A ladder of bounds on the lowest ¹A₁, ³E₁ and ¹E₁ levels of H₆⁴⁺ (pentagonal pyramid, R = 3 bohr)

Two electrons move in the continuum around fixed nuclei: H(1) is the apex of a pentagonal pyramid with every edge R, and H(2), H(3), H(4), H(5) and H(6) go round its base, where R = 3. In atomic units Ĥ = h₁ + h₂ + 1/r₁₂, with h = −∇²/2 − 1/r_H(1) − 1/r_H(2) − 1/r_H(3) − 1/r_H(4) − 1/r_H(5) − 1/r_H(6). Energies omit the nuclear repulsion, 10·1/3 + 5·1/4.854 ≈ 4.363. The point group is C5v, with H(1) at (0, 0, 1.31) and H(2) at (2.55, 0, −0.26) and the others placed by symmetry. In each of the sectors ¹A₁ (totally symmetric), ³E₁ (transforming like x) and ¹E₁, the levels are E₀ ≤ E₁ ≤ …, with each multiplet counted once. Enclose E₀.

Bounds are rounded outwards (lower ones and ρ down, upper ones up). Percentage gaps come from the printed numbers.

The simplest bound unites the centres. With the hydrogen-like g_A = −∇²/2 − 6/r_A, h = (1/6)g_H(1) + (1/6)g_H(2) + (1/6)g_H(3) + (1/6)g_H(4) + (1/6)g_H(5) + (1/6)g_H(6), so dropping the repulsion and filling each g's shells gives at least −36 for singlets (1s²) and −22.5 for triplets (1s 2s). The states of h below −0.77 are counted by the eigenvalues above 1 of its Birman–Schwinger kernel. Expanding that in 1224 Sturmians, with a bound on the rest, shows that eigenvalue number 29 is at most 0.979, so there are only 28: 8×a₁ + 6×e₁ + 4×e₂. Gaussian orbitals |i⟩ approximate those, and e₂ + 2×e₁ + 2×a₁ more allow for correlation. Bounds on their residuals prove h ≥ Σ eᵢ|i⟩⟨i| − 0.77(1 − P), where P projects on all 36. These are the main ones used below, with their radius about the centre of charge, their mean inverse distance from each kind of centre (which shows where they sit) and their e:

orbital | √⟨r²⟩ | ⟨1/r_H(1)⟩ | ⟨1/r_H(2)⟩ | e
1a₁ | 1.95 | 0.76 | 0.39 | −2.2978
1e₁ | 2.59 | 0.38 | 0.44 | −1.9704
2a₁ | 2.42 | 0.81 | 0.38 | −1.8501
1e₂ | 2.88 | 0.33 | 0.47 | −1.6919
3a₁ | 2.8 | 0.39 | 0.35 | −1.4839
2e₁ | 3.1 | 0.42 | 0.32 | −1.3016

¹A₁ has 10·11/2 (a₁⊗a₁) + 8·9/2 (e₁⊗e₁) + 5·6/2 (e₂⊗e₂) = 106 configurations. ³E₁ has 10·8 (a₁⊗e₁) + 8·5 (e₁⊗e₂) + 5·4/2 (e₂⊗e₂) = 130 configurations. ¹E₁ has 10·8 (a₁⊗e₁) + 8·5 (e₁⊗e₂) + 5·6/2 (e₂⊗e₂) = 135 configurations. Without repulsion a configuration has its bare energy, the sum of its e. A state with an electron outside P is only known to lie above −2.2978 − 0.77 = −3.0678, a ceiling on every bound from these orbitals. Bazley's projection restores part of the repulsion: by Cauchy–Schwarz, 1/r₁₂ is at least the operator that is (Q r₁₂ Q)⁻¹ on a set Q of configurations and 0 elsewhere, so that replacement lowers every level.

Alone in Q, a configuration is lifted by 1/⟨r₁₂⟩, which is less than its true ⟨1/r₁₂⟩, while the others stay at their bare energies. The lowest few are:

sector | configuration | bare | ⟨r₁₂⟩ | bare + 1/⟨r₁₂⟩ | ⟨1/r₁₂⟩
¹A₁ | (1a₁)² | −2.2978 − 2.2978 = −4.5956 | 2.470 | −4.19 | 0.528
¹A₁ | 1a₁ 2a₁ | −2.2978 − 1.8501 = −4.1479 | 2.503 | −3.75 | 0.582
¹A₁ | (1e₁)² | −1.9704 − 1.9704 = −3.9408 | 3.251 | −3.63 | 0.464
¹A₁ | 1a₁ 3a₁ | −2.2978 − 1.4839 = −3.7817 | 3.035 | −3.45 | 0.441
³E₁ | 1a₁ 1e₁ | −2.2978 − 1.9704 = −4.2682 | 3.470 | −3.98 | 0.325
³E₁ | 1e₁ 2a₁ | −1.9704 − 1.8501 = −3.8205 | 3.618 | −3.54 | 0.318
³E₁ | 1e₁ 1e₂ | −1.9704 − 1.6919 = −3.6623 | 3.635 | −3.39 | 0.320
³E₁ | 1a₁ 2e₁ | −2.2978 − 1.3016 = −3.5994 | 3.414 | −3.31 | 0.341
¹E₁ | 1a₁ 1e₁ | −2.2978 − 1.9704 = −4.2682 | 2.605 | −3.88 | 0.486
¹E₁ | 1e₁ 2a₁ | −1.9704 − 1.8501 = −3.8205 | 3.021 | −3.49 | 0.423
¹E₁ | 1e₁ 1e₂ | −1.9704 − 1.6919 = −3.6623 | 3.491 | −3.38 | 0.436
¹E₁ | 1a₁ 2e₁ | −2.2978 − 1.3016 = −3.5994 | 3.319 | −3.30 | 0.396

With Q made of all configurations of the lowest orbitals (36 s in all), each sector's first two levels are bounded as follows:

orbitals | size of Q in ¹A₁ | E₀ ≥ | E₁ ≥ | size of Q in ³E₁ | E₀ ≥ | E₁ ≥ | size of Q in ¹E₁ | E₀ ≥ | E₁ ≥
1 | 1 | −4.1908 | −4.1479 | 0 | −4.2682 | −3.8205 | 0 | −4.2682 | −3.8205
3 | 2 | −4.1823 | −4.1479 | 1 | −3.9801 | −3.8205 | 1 | −3.8843 | −3.8205
4 | 4 | −4.1773 | −3.7817 | 2 | −3.9781 | −3.6623 | 2 | −3.8840 | −3.6623
6 | 5 | −4.1764 | −3.7817 | 3 | −3.9752 | −3.5994 | 4 | −3.8753 | −3.5994
9 | 10 | −4.1697 | −3.7209 | 8 | −3.9696 | −3.5315 | 9 | −3.8713 | −3.5015
14 | 19 | −4.1651 | −3.7177 | 19 | −3.9652 | −3.5260 | 21 | −3.8612 | −3.4973
20 | 37 | −4.1640 | −3.7102 | 39 | −3.9647 | −3.5235 | 42 | −3.8609 | −3.4946
28 | 67 | −4.1624 | −3.7085 | 78 | −3.9639 | −3.5223 | 82 | −3.8588 | −3.4936
32 | 79 | −4.1616 | −3.7077 | 101 | −3.9632 | −3.5214 | 106 | −3.8565 | −3.4929
36 | 106 | −4.1597 | −3.7018 | 130 | −3.9627 | −3.5199 | 135 | −3.8558 | −3.4916

For a normalized ψ of K symmetrized correlated Gaussians, λ = ⟨Ĥ⟩ is an upper bound and r = (Ĥ − λ)ψ is the residual. If λ < ρ ≤ E₁, then (Ĥ − E₀)(Ĥ − ρ) ≥ 0, which gives Temple's E₀ ≥ λ − ‖r‖²/(ρ − λ). Even with half its kinetic energy, h is certified to stay above −3.1. So with T the electrons' kinetic energy and any s > 0, Ĥ + c ≥ (T + s)/2 for c = 6.2 + s/2. Dividing the product by Ĥ + c discounts the residual's short wavelengths, and gives the weighted bound E₀ ≥ λ − μ(ρ + c)/(ρ − λ) for a certified μ ≥ 2⟨r|(T + s)⁻¹|r⟩. Both norms are rounded up far enough to cover the rounding of λ.

¹A₁ has ρ = −3.702, s = 1 and c = 6.7:

K | λ | ‖r‖² | μ | Temple's bound | weighted bound | seconds
2 | −4.095 | 0.569 | 0.107 | −5.55 | −4.912 | 0.1
4 | −4.131 | 0.434 | 0.0399 | −5.15 | −4.410 | 0.2
8 | −4.1437 | 0.306 | 0.0138 | −4.837 | −4.2374 | 0.6
16 | −4.1489 | 0.183 | 0.00343 | −4.559 | −4.1720 | 1.6
32 | −4.15019 | 0.0893 | 0.000525 | −4.350 | −4.15371 | 5.7
64 | −4.150379 | 0.0349 | 6.47×10⁻⁵ | −4.2283 | −4.150812 | 24
128 | −4.1504008 | 0.0155 | 7.54×10⁻⁶ | −4.1850 | −4.1504513 | 100

In the last row ρ − λ = 0.4484008, so the weighted bound subtracts 7.54×10⁻⁶·2.998/0.4484008 ≤ 0.0000505.

³E₁ has ρ = −3.52, s = 1 and c = 6.7:

K | λ | ‖r‖² | μ | Temple's bound | weighted bound | seconds
2 | −3.903 | 0.514 | 0.0748 | −5.25 | −4.525 | 0.1
4 | −3.937 | 0.436 | 0.0351 | −4.99 | −4.205 | 0.3
8 | −3.9514 | 0.336 | 0.0133 | −4.731 | −4.0495 | 0.7
16 | −3.9562 | 0.163 | 0.00336 | −4.330 | −3.9807 | 2.1
32 | −3.95741 | 0.0845 | 0.000717 | −4.151 | −3.96263 | 6.6
64 | −3.957669 | 0.0467 | 0.000113 | −4.065 | −3.958491 | 25
128 | −3.957708 | 0.0175 | 1.72×10⁻⁵ | −3.9977 | −3.957833 | 92

In the last row ρ − λ = 0.437708, so the weighted bound subtracts 1.72×10⁻⁵·3.18/0.437708 ≤ 0.000125.

¹E₁ has ρ = −3.492, s = 1 and c = 6.7:

K | λ | ‖r‖² | μ | Temple's bound | weighted bound | seconds
2 | −3.741 | 0.671 | 0.151 | −6.44 | −5.687 | 0.1
4 | −3.811 | 0.544 | 0.0593 | −5.52 | −4.408 | 0.2
8 | −3.831 | 0.408 | 0.0228 | −5.04 | −4.047 | 0.5
16 | −3.8410 | 0.257 | 0.00672 | −4.578 | −3.9028 | 1.4
32 | −3.8435 | 0.125 | 0.00132 | −4.200 | −3.8556 | 5.1
64 | −3.84399 | 0.0537 | 0.000206 | −3.997 | −3.84587 | 22
128 | −3.844058 | 0.0243 | 3.05×10⁻⁵ | −3.9131 | −3.844336 | 86

In the last row ρ − λ = 0.352058, so the weighted bound subtracts 3.05×10⁻⁵·3.208/0.352058 ≤ 0.000278.

Here are the lower bounds together. In brackets is each one's gap to the best upper bound, relative to the ionization energy (the ion's ground energy, from a separate trial function, less this level's upper bound: −2.297 + 4.150 = 1.853 for ¹A₁, −2.297 + 3.957 = 1.660 for ³E₁, −2.297 + 3.844 = 1.547 for ¹E₁).

method | ¹A₁ | ³E₁ | ¹E₁
united centres | −36 (1719%) | −22.5 (1117%) | −36 (2079%)
bare | −4.5956 (24%) | −4.2682 (19%) | −4.2682 (27%)
Bazley, one configuration | −4.1908 (2.2%) | −3.9801 (1.3%) | −3.8843 (2.6%)
Bazley, 36 orbitals | −4.1597 (0.50%) | −3.9627 (0.30%) | −3.8558 (0.76%)
Temple | −4.1850 (1.9%) | −3.9977 (2.4%) | −3.9131 (4.5%)
weighted | −4.1504513 (0.0027%) | −3.957833 (0.0075%) | −3.844336 (0.018%)
E₀ ∈ | [−4.1504513, −4.1504008] | [−3.957833, −3.957708] | [−3.844336, −3.844058]

³E₁ − ¹A₁ is in [0.1925678, 0.1927433], and the first row whose bound on ³E₁ proves that order is "Bazley, one configuration". ¹E₁ − ¹A₁ is in [0.3060648, 0.3063933], and the first row whose bound on ¹E₁ proves that order is "Bazley, one configuration". Adding at least 4.363 for the centres puts ¹A₁ above 0.212, at least 1.212 above separated ground-state H + H + H⁺ + H⁺ + H⁺ + H⁺ (−1/2 − 1/2 = −1). Adding at least 4.363 for the centres puts ³E₁ above 0.405, at least 1.405 above separated ground-state H + H + H⁺ + H⁺ + H⁺ + H⁺. The lowest triplet is ³E₁, as the same methods give ³A₁ ≥ −3.8081, ³E₂ ≥ −3.6767 and ³A₂ ≥ −3.6374. The last trial functions have these means, which are not bounds (Σ runs over the electrons, and equivalent centres are averaged):

state | kinetic energy | r₁₂ | 1/r₁₂ | Σ1/r_H(1) | Σ1/r_H(2)
¹A₁ | 0.791 | 3.15 | 0.380 | 1.257 | 0.813
³E₁ | 1.018 | 3.80 | 0.293 | 1.049 | 0.844
¹E₁ | 1.079 | 3.14 | 0.374 | 1.175 | 0.824